Weighted cluster bounds for the Hubbard model on the dice lattice at n = 1

Spin-½ electrons move on an infinite two-dimensional lattice with sites A, B and C in each cell. Each cell's bonds, with the far end's cell offset in brackets, are A–B, B–A(1,0), C–A(1,0), B–A(0,1), C–A(0,1), C–A(1,1). Coordination numbers are 6 for A, and 3 for B and C.

  H = −Σ_bonds t T_ij + Σ_sites (U/2) q_i²,

with T_ij = Σ_σ (c†_iσ c_jσ + h.c.) and q_i = n_i − 1. Here t = 1 and U = 5. There is n = 1 electron per site, and e is the ground-state energy per site. How well do clusters of 2 to 8 sites, and stars, bound e from below?

Bounds are rounded outwards (lower ones down, upper ones up), and levels are rounded down unless marked “about”. Unless stated otherwise, gaps and percentages come from the printed numbers.

Single bonds. Sharing each site's terms equally among its bonds writes H as a sum of two-site operators h.
  6 per cell (1 = A, 2 = B): h = −T_12 + (5/12) q_1² + (5/6) q_2². Its covalent and even ionic singlets form [[0, −2], [−2, 1.25]]. With N = 0 to 4 electrons the lowest levels are 1.25, 0.625 − (1/24)√601 ≥ −0.3965, 0.625 − 0.125√281 ≥ −1.4704, 0.625 − (1/24)√601 ≥ −0.3965 and 1.25.
The minima add, so e ≥ 6 × (−1.4704)/3 = −2.9408.

Stars. Give each site its own terms and half of each of its bonds. Its neighbours then enter through a single orbital 2, with hopping ½√(Σt²).
  A: Σt² = 6 × 1², so h = −√1.5 T_12 + 2.5 q_1², with lowest levels 2.5, −0.5, −1.5, −0.5 and 2.5 for N = 0 to 4.
  B and C: Σt² = 3 × 1², so h = −√0.75 T_12 + 2.5 q_1², with lowest levels 2.5, 1.25 − 0.25√37 ≥ −0.2707, 1.25 − 0.25√73 ≥ −0.8861, 1.25 − 0.25√37 ≥ −0.2707 and 2.5 for N = 0 to 4.
So e ≥ [−1.5000 + 2 × (−0.8861)]/3 ≥ −1.0908.

Upper bounds come from trial states. Uncorrelated sites, filled at random so as to minimize just the on-site terms, have energy 0. A Hartree–Fock state (local spins up to 0.42, a net spin of 0.17 per site) gives e ≤ −0.6729. Separate strips holding 5/6 of the bonds, in matrix-product states of bond dimension 50, give e ≤ −0.6283. A gap is the distance from a lower bound to −0.6729, relative to the energy 0.6729 gained over the uncorrelated sites.

Anderson's clusters. Averaging a ground state over the lattice's symmetries keeps its energy and gives equivalent terms equal means. The equivalent sites are B ~ C. So if a cluster operator h has the same total coefficient, for each type of term, as one cell of H, then 3e = ⟨h⟩, which is at least the lowest level λ of h over all sectors of particle number and Sᶻ. Particle–hole symmetry makes a chemical potential unnecessary. A cluster's means refer to the lowest state of h, or to a mixture if there are several. The table gives the lower bound on e when each total is shared equally, and when the shares are optimized. Sites are named by position, so B10 is site B of cell (1,0).
row | sites | shape | bonds | largest sector | equal weights | optimized | gap | seconds
(a) | B00 C00 A01 | path | 2 | 9 | −1.9549 | −1.9549 | 191% | <0.1
(b) | A00 B00 A01 | path | 2 | 9 | −1.8684 | −1.8684 | 178% | <0.1
(c) | B00 C00 A01 A10 | 4-ring | 4 | 36 | −1.3074 | −1.3074 | 94% | <0.1
(d) | A00 B00 A01 A10 | star | 3 | 36 | −1.4323 | −1.4323 | 113% | <0.1
(e) | B00 C00 A01 B01 A10 | 4-ring, one dangling site | 5 | 100 | −1.3757 | −1.2416 | 85% | 0.1
(f) | A00 B00 C00 A01 A10 | 4-ring, one dangling site | 5 | 100 | −1.3273 | −1.2083 | 80% | 0.1
(g) | B00 C00 A01 B01 A10 A11 | two 4-rings | 7 | 400 | −1.2472 | −1.1539 | 71% | 0.3
(h) | A00 B00 C00 A01 A10 A11 | 4-ring, two dangling sites | 6 | 400 | −1.2570 | −1.1546 | 72% | 0.2
(i) | B00 C00 A01 B01 A10 B10 A11 | three 4-rings | 9 | 1225 | −1.1598 | −1.0873 | 62% | 0.7
(j) | A00 B00 C00 A01 B01 A10 A11 | two 4-rings, one dangling site | 8 | 1225 | −1.2169 | −1.1018 | 64% | 2
(k) | B00 C00 A01 B01 C01 A10 B10 A11 | three 4-rings, one dangling site | 10 | 4900 | −1.1445 | −1.0434 | 55% | 10
(l) | A00 B00 C00 A01 B01 A02 A10 A11 | two 4-rings, two dangling sites | 9 | 4900 | −1.1878 | −1.0704 | 59% | 10
With equal weights (e), (f) and (l) each lose to some smaller cluster. Optimized, (i) with 7 sites beats every equal-weight row.

Number the sites as listed, from 1. Row (e) has bonds 13 15 23 25 34. Its optimized weights round to
  h = −3.11(T_13 + T_23)/2 − 2.53(T_15 + T_25)/2 − 0.36 T_34 + 1.85 q_3² + 0.65 q_5² + 5.07(q_1² + q_2²)/2 − 0.07 q_4².
With 0, 1, 2, … electrons the lowest levels are about 7.50, 2.61, −1.53, −2.94, −3.729, −3.725, −3.729, −2.94, −1.53, 2.61, 7.50. The proved minimum gives e ≥ −3.7288/3 ≥ −1.2430. A separate certificate, not shown, has less rounded coefficients, and its own minimum over all particle numbers gives −1.2416.

Row (f) has bonds 12 24 25 34 35. Its optimized weights round to
  h = −0.57 T_12 − 3.18(T_24 + T_25)/2 − 2.25(T_34 + T_35)/2 − 0.11 q_1² + 2.61(q_4² + q_5²)/2 + 3.62 q_2² + 1.38 q_3².
The levels are about 7.50, 2.27, −1.53, −2.73, −3.628, −3.625, −3.628, −2.73, −1.53, 2.27, 7.50. The proved minimum gives e ≥ −3.6281/3 ≥ −1.2094. A separate certificate with less rounded coefficients gives −1.2083.

Row (g) has bonds 13 15 23 25 26 34 46. Its optimized weights round to
  h = −1.57(T_13 + T_34)/2 − 1.06(T_15 + T_46)/2 − 1.67 T_23 − 1.7(T_25 + T_26)/2 + 1.97 q_3² + 0.53(q_5² + q_6²)/2 + 1.72(q_1² + q_4²)/2 + 3.28 q_2².
The levels are about 7.50, 2.72, −0.55, −1.67, −2.56, −3.08, −3.462, −3.08, −2.56, −1.67, −0.55, 2.72, 7.50. The proved minimum gives e ≥ −3.4618/3 ≥ −1.1540. A separate certificate with less rounded coefficients gives −1.1539.

Row (i) has bonds 13 15 23 25 27 34 47 56 67. In its certificate, h is the sum over rows of the coefficient times the average of the operators.
operators | equal share | mean at equal shares (uncertified) | optimized coefficient, rounded
T_ij, total −6:
  T_13, T_15, T_34, T_47, T_56, T_67 | 2/3 | 1.03 | −2.57
  T_23, T_25, T_27 | 1/3 | 0.64 | −3.43
q_i² on B and C, total 5:
  q_1², q_4², q_6² | 3/4 | 0.25 | 1.35
  q_2² | 1/4 | 0.19 | 3.65
The terms that leave no choice add 2.5(q_3² + q_5² + q_7²)/3.
The levels are about 7.50, 2.79, 0.17, −0.81, −1.77, −2.40, −2.99, −3.262, −2.99, −2.40, −1.77, −0.81, 0.17, 2.79, 7.50. The proved minimum gives e ≥ −3.2618/3 ≥ −1.0873. Equal weights let ⟨T_13⟩ exceed ⟨T_23⟩ by 0.39, and the optimum brings both to about 0.86.

Reweighting (i) gains 0.0725, or 15% of its gap at equal weights. By the unrounded bounds of separate runs, reweighting only T_ij gives 46% of that gain and only q_i² gives 5%.

The gap 0.4144 of (i) splits among the terms of H by the difference of their uncertified means:
term | coefficient per site | mean in the bound | in the best trial state | part of the gap
T_ij | −2 | 0.860 | 0.579 | 0.562
q_i² on A | 5/6 | 0.295 | 0.277 | −0.015
q_i² on B and C | 5/3 | 0.232 | 0.152 | −0.133

Result: −1.0434 ≤ e ≤ −0.6729, a gap of 55%. The lower bound comes from row (k), by a separate certificate that is not shown.